Weighted clusters for the spin-1/2 ring-exchange model on the rhombus-decorated triangular lattice, K = 0.1

Spins 1/2 sit on the infinite triangular lattice with every bond replaced by two paths of two bonds. Its 2D cell has seven sites (A, B1 to B6), and B1(1,−1) is B1 shifted by (1,−1) cells. Each cell's twelve bonds are equivalent, with J = 1: A–B1, A–B1(1,−1), A–B2, A–B2(0,−1), A–B3, A–B3(−1,0), A–B4, A–B4(−1,1), A–B5, A–B5(0,1), A–B6, A–B6(1,0).
H = Σ J Sᵢ·Sⱼ + K Σ R counts each bond once, with K = 0.1 and ħ = 1. Each cell has a term R on the rings A–B1(1,−1)–A(1,−1)–B4, A–B2–A(0,1)–B5(0,1) and A–B3–A(1,0)–B6(1,0). It is the cyclic permutation of the four spins plus its inverse. Bound the ground-state energy per site, e.

Bounds are rounded outwards (lower ones down, upper ones up). Gaps and percentages come from the printed numbers.

Let c be the mean of ⟨S·S⟩ over the bonds and r that of ⟨R⟩ over the rings. Then e = (12/7)c + (3/70)r. One bond has S·S = −3/4, 1/4 at total spin 0, 1, with levels −0.75, 0.25. R lies between −2 and 2. Term by term, e ≥ −(12/7) × 0.75 − (3/7) × 0.2 > −1.3715.

Any state bounds e from above. These repeat a unit along the given cell vectors, perhaps with commuting or disjoint gates on top, so that interval arithmetic can evaluate them on the infinite lattice.
optimized unit | repeated by | e ≤
seven unentangled spins | (1,0) (0,1) | −0.4285
one 16-site, one 11-site and one 1-site cluster | (2,−2) (1,1) | −0.4692
one 16-site, one 11-site and one 1-site cluster joined by four 4-site gates | (2,−2) (1,1) | −0.4835

For Anderson's cluster bound, spread one cell's total couplings, 12 for c and 0.3 for r, over the matching terms in a cluster, to make an operator W. Averaged over its symmetry copies, ⟨W⟩ = 7e in the ground state, so e ≥ λ/7 for its lowest eigenvalue λ. The weights can be tuned, and other terms added with weights that cancel over equivalent places, since neither changes that average. These are six of 47 clusters tried with tuned weights, each the best trade-off of bound and simplicity in its size range, except III, picked as a weaker contrast:
I, a bond with four of its twelve neighbours: A, B1, B4(−1,1), A(−1,1), B1(1,−1), B4
II, a bond with six of its twelve neighbours: A, B1, B4(−1,1), A(−1,1), B2, B3(−1,0), B6, B5(0,1)
III, a square with four of its 20 neighbours and two further sites: A, B2, A(0,1), B5(0,1), B5, B2(0,1), B2(0,−1), B5(0,2), A(0,−1), A(0,2)
IV, a bond with nine of its twelve neighbours: A, B1, B4(−1,1), A(−1,1), B1(1,−1), B2, B3(−1,0), B3, B2(0,−1), B6, B5(0,1)
V, A with eleven of its twelve neighbours and one further site: A, B1, B1(1,−1), B4(−1,1), B2, B3(−1,0), B3, B2(0,−1), B5, B6(1,0), B6, B5(0,1), A(−1,1)
VI, A with its twelve neighbours and three further sites: A, B1, B1(1,−1), B4(−1,1), B4, B2, B3(−1,0), B3, B2(0,−1), B5, B6(1,0), A(−1,1), B6, B5(0,1), A(1,0), A(0,−1)

The table has certified lower bounds on e, with the number of free weights in brackets. The gap is from a row's best bound to the best trial state's energy, relative to 0.4942, that state's depth below the infinite-temperature energy 3/280.
cluster | sites | bonds | equal weights | tuned weights | added pair terms | added four-site terms | gap | seconds
I | 6 | 6 | −0.6675 | −0.6348 (2) | −0.6348 (3) | −0.6348 (6) | 31% | <0.1
II | 8 | 8 | −0.6083 | −0.5748 (2) | −0.5748 (3) | −0.5732 (6) | 18% | 0.2
III | 10 | 12 | −0.6547 | −0.6151 (3) | −0.6087 (6) | −0.6085 (30) | 25% | 0.5
IV | 11 | 11 | −0.5595 | −0.5308 (7) | −0.5273 (22) | not run | 8.9% | 0.3
V | 13 | 13 | −0.5395 | −0.5143 (8) | −0.5107 (34) | not run | 5.5% | 1
VI | 16 | 18 | −0.5745 | −0.5018 (2) | −0.5015 (5) | not run | 3.6% | 16
On VI, tuned weights close 80% of the gap from −0.5745 and added pair terms 0.33%. The 8 sites of II beat the 10 of III by 0.0353.

Number the sites of VI from 1 to 16. Each row's terms share its weight evenly.
for | terms | equal weight | mean in a ground state of that W | tuned weight
c | 1–2, 1–4, 1–8, 1–9, 1–10, 1–11 | 4 | −0.236 | 6
c | 1–3, 1–5, 1–6, 1–7, 1–13, 1–14 | 4 | −0.307 | 5.8
c | 2–12, 4–12, 8–15, 9–16, 10–16, 11–15 | 4 | −0.475 | 0.2
r | 1–8–15–11, 12–2–1–4, 16–9–1–10 | 0.3 | 0.182 | 0.3
Equal weights let c be −0.475 on 2–12 but −0.236 on the equivalent 1–2. Tuning gives these two terms the weights 0.033 and 1.0, and both means become −0.290 in a mixture of the tuned W's lowest states. For total Sᶻ = 2, 3, 4, 5, 6, W's lowest levels are −3.5126, −3.5126, −3.5126, −3.4984, −3.4792, and no other sector goes below the least of them. With these rounded weights, interval Cholesky factorization proves W ≥ −3.5126, so e ≥ −0.5018.

That optimum still tells apart operators that the lattice makes equivalent. Added terms equalize the set below, the best of up to four tried, using one of the three further free weights.
added terms | mean beforehand | weight
S·S on 2–8, 2–9, 4–10, 4–11, 8–9, 10–11 | 0.248 | −1.9
S·S on 3–6, 3–7, 5–13, 5–14, 6–7, 13–14 | 0.250 | 1.9
The four earlier weights are now 6, 5.8, 0.2, 0.3. With this rounding, W ≥ −3.5102, so e ≥ −0.5015, a gain of 0.0003.

So −0.5015 ≤ e ≤ −0.4835, which is 0.0550 to 0.0730 below the unentangled state's −0.4285.
uncertified mean | optimum of cluster VI | best trial state | difference × coefficient in e
c | −0.2900 | −0.2825 | 0.0129
r | −0.0991 | 0.0150 | 0.0049
The last column adds up to 0.0178, which differs from cluster VI's gap of 0.0180 owing to rounding.

Retuning cluster V, without added terms, at other values of K gives these bounds, beside its uncertified means:
K | e ≥ | c | r
−0.5 | −0.7295 | −0.21 | 1.74
−0.3 | −0.5937 | −0.24 | 1.36
−0.1 | −0.5170 | −0.29 | 0.43
0.3 | −0.6020 | −0.22 | −1.76
0.5 | −0.7525 | −0.22 | −1.76
0.9 | −1.0560 | −0.21 | −1.82
Used as a trial state at another K, the original ground state has energy e + ((3/7)r)(K − 0.1), which can't be below that row's bound. Since e ≤ −0.4835, K = 0.3 gives r ≥ (−0.6020 + 0.4835)/(3/35) ≥ −1.383 and K = −0.1 gives r ≤ (−0.5170 + 0.4835)/(−3/35) ≤ 0.391.